Bound states of a network with eight attractive vertices and four leads

The wires are AB, AC, AM, BD, CF, DE, DF, EG, EK, FH, GI, HJ, IJ, IK, JL, LM of length 1. Half-infinite leads start at C, G, L and M. A continuous ψ has the energy ∫ψ′² + Σαψ(vertex)², with α = −2 at C, D, G, I and M; α = −1 at B, F and H; α = 0 at E and J; α = 1 at A, K and L. Count the levels λ = −κ² below the continuum, and bound them.

Bounds on λ and κ are rounded outwards (lower ones down, upper ones up), and for the supersolution κ coth κℓ is rounded down and κ/sinh κℓ up. Percentages and factors come from the printed bounds, and are rounded up.

For given vertex values, named after the vertices, the least energy is approached with ψ linear on the wires and nearly constant on the leads:

4A² + B² + D² + 3E² + 2F² + H² + I² + 3J² + 3K² + 3L² − 2AB − 2AC − 2AM − 2BD − 2CF − 2DE − 2DF − 2EG − 2EK − 2FH − 2GI − 2HJ − 2IJ − 2IK − 2JL − 2LM
= (B − A − D)² + (H − F − J)² + 3(K − E/3 − I/3)² + 3(L − J/3 − M/3)² − (1/3)(M + 3A + J)² + 6(A − C/6 − D/6 + J/6)² − (1/6)(C + D + 6F − J)² + 7(F − 2J/7)² + (10/7)(J − 7I/10)² − (1/30)(I + 10E + 30G)² + 30(G + 3E/10)² + (33/10)(E − 10D/33)² − (10/33)D².

With four negative squares, there are exactly four negative levels.

Cutting every wire at its midpoint lowers all levels, and forcing ψ = 0 at a vertex's neighbours raises the lowest. Either way, each attractive vertex is left at the centre of a star, whose κ solves one equation.

vertex | cut star | pinned star
B, H | κ[2 tanh(κ/2)] = 1, κ ≤ 1.044 | unbound: Σ1/ℓ = 2 ≥ 1
C, G, M | κ[1 + 2 tanh(κ/2)] = 2, κ ≤ 1.028 | unbound: Σ1/ℓ = 2 ≥ 2
D, I | κ[3 tanh(κ/2)] = 2, κ ≤ 1.223 | unbound: Σ1/ℓ = 3 ≥ 2
F | κ[3 tanh(κ/2)] = 1, κ ≤ 0.84 | unbound: Σ1/ℓ = 3 ≥ 1

So λ₁ ≥ −1.50. No pinned star binds, though the network does.

For given vertex values, the least energy plus κ²∫ψ² is a quadratic form. Its matrix Q has the diagonal α + κ×(leads) + Σκ coth κℓ and the off-diagonals −κ/sinh κℓ. At κ = 0.9, (κ coth κℓ, κ/sinh κℓ) is (1.256, 0.877) for ℓ = 1. Rounded down and applied to (17, 39, 34, 50, 24, 37, 37, 32, 35, 18, 15, 7, 15), Q gives

A: 4.768×17 − 0.877×(39 + 34 + 15) = 3.88
B: 1.512×39 − 0.877×(17 + 50) = 0.209
C: 1.412×34 − 0.877×(17 + 37) = 0.65
D: 1.768×50 − 0.877×(39 + 24 + 37) = 0.7
E: 3.768×24 − 0.877×(50 + 37 + 15) = 0.978
F: 2.768×37 − 0.877×(34 + 50 + 32) = 0.684
G: 1.412×37 − 0.877×(24 + 35) = 0.501
H: 1.512×32 − 0.877×(37 + 18) = 0.149
I: 1.768×35 − 0.877×(37 + 18 + 15) = 0.49
J: 3.768×18 − 0.877×(32 + 35 + 7) = 2.926
K: 3.512×15 − 0.877×(24 + 35) = 0.937
L: 4.412×7 − 0.877×(18 + 15) = 1.943
M: 1.412×15 − 0.877×(17 + 7) = 0.132

Such a positive vector with no negative row (a supersolution) makes Q positive semidefinite, so λ₁ ≥ −0.81. In general Q has one negative pivot for each level below −κ². Take the pivots from A to M.

At κ = 0.888 they are 4.75, 1.34, 1.21, 1.16, 3.08, 1.15, 1.10, 0.802, 1.03, 1.77, 0.781, 3.37, 0.043, and at 0.887 the negative one is M's −0.088, so −0.7886 ≤ λ₁ ≤ −0.7867.
At κ = 0.724 they are 4.51, 1.15, 0.845, 0.749, 2.38, −0.782, 1.04, 2.07, 0.563, 2.27, 0.527, 3.34, 0.065, and at 0.723 the negative ones are F's −0.80 and M's −0.028, so −0.5242 ≤ λ₂ ≤ −0.5227.
At κ = 0.398 they are 4.16, 0.876, 0.215, −0.226, 7.36, 6.32, 0.140, 0.705, −7.98, 1.89, 3.86, 2.99, 0.0017, and at 0.397 the negative ones are D's −0.23, I's −8.2 and M's −0.00032, so −0.15841 ≤ λ₃ ≤ −0.15760.
At κ = 0.198 they are 4.04, 0.782, −0.097, 0.774, 1.76, 1.50, −2.02, 0.917, 1.23, 0.0027, 1.41, −827, 0.014, and at 0.197 the negative ones are C's −0.098, G's −2.1, J's −0.033 and M's −0.018, so −0.03921 ≤ λ₄ ≤ −0.03880.

Against those upper bounds, κ² of the deepest cut stars overstates the binding energies by at most 91%, a factor of 2.9, a factor of 7.0 and a factor of 29, and the supersolution, with κ set just above the numerical ground state's, overstates the first by at most 3.0%.

With R the inverse of the zero-energy form's matrix, changing one α by −1/Rᵥᵥ makes that form singular, and a level passes through zero.

vertex | α | Rᵥᵥ | the count becomes
A | 1 | 1/5 | 5 for α < −4
B | −1 | −5/2 | 3 for α ≥ −3/5
C | −2 | −14/5 | 3 for α ≥ −23/14 ≈ −1.64
D | −2 | −33/10 | 3 for α ≥ −56/33 ≈ −1.70
E | 0 | 0 | 4 for every α
F | −1 | 1/5 | 5 for α < −6
G | −2 | 1/30 | 5 for α < −32
H | −1 | 23/10 | 5 for α < −33/23 ≈ −1.43
I | −2 | 0 | 4 for every α
J | 0 | 7/10 | 5 for α < −10/7 ≈ −1.43
K | 1 | 1/3 | 5 for α < −2
L | 1 | 1/5 | 5 for α < −4
M | −2 | −17/10 | 3 for α ≥ −24/17 ≈ −1.41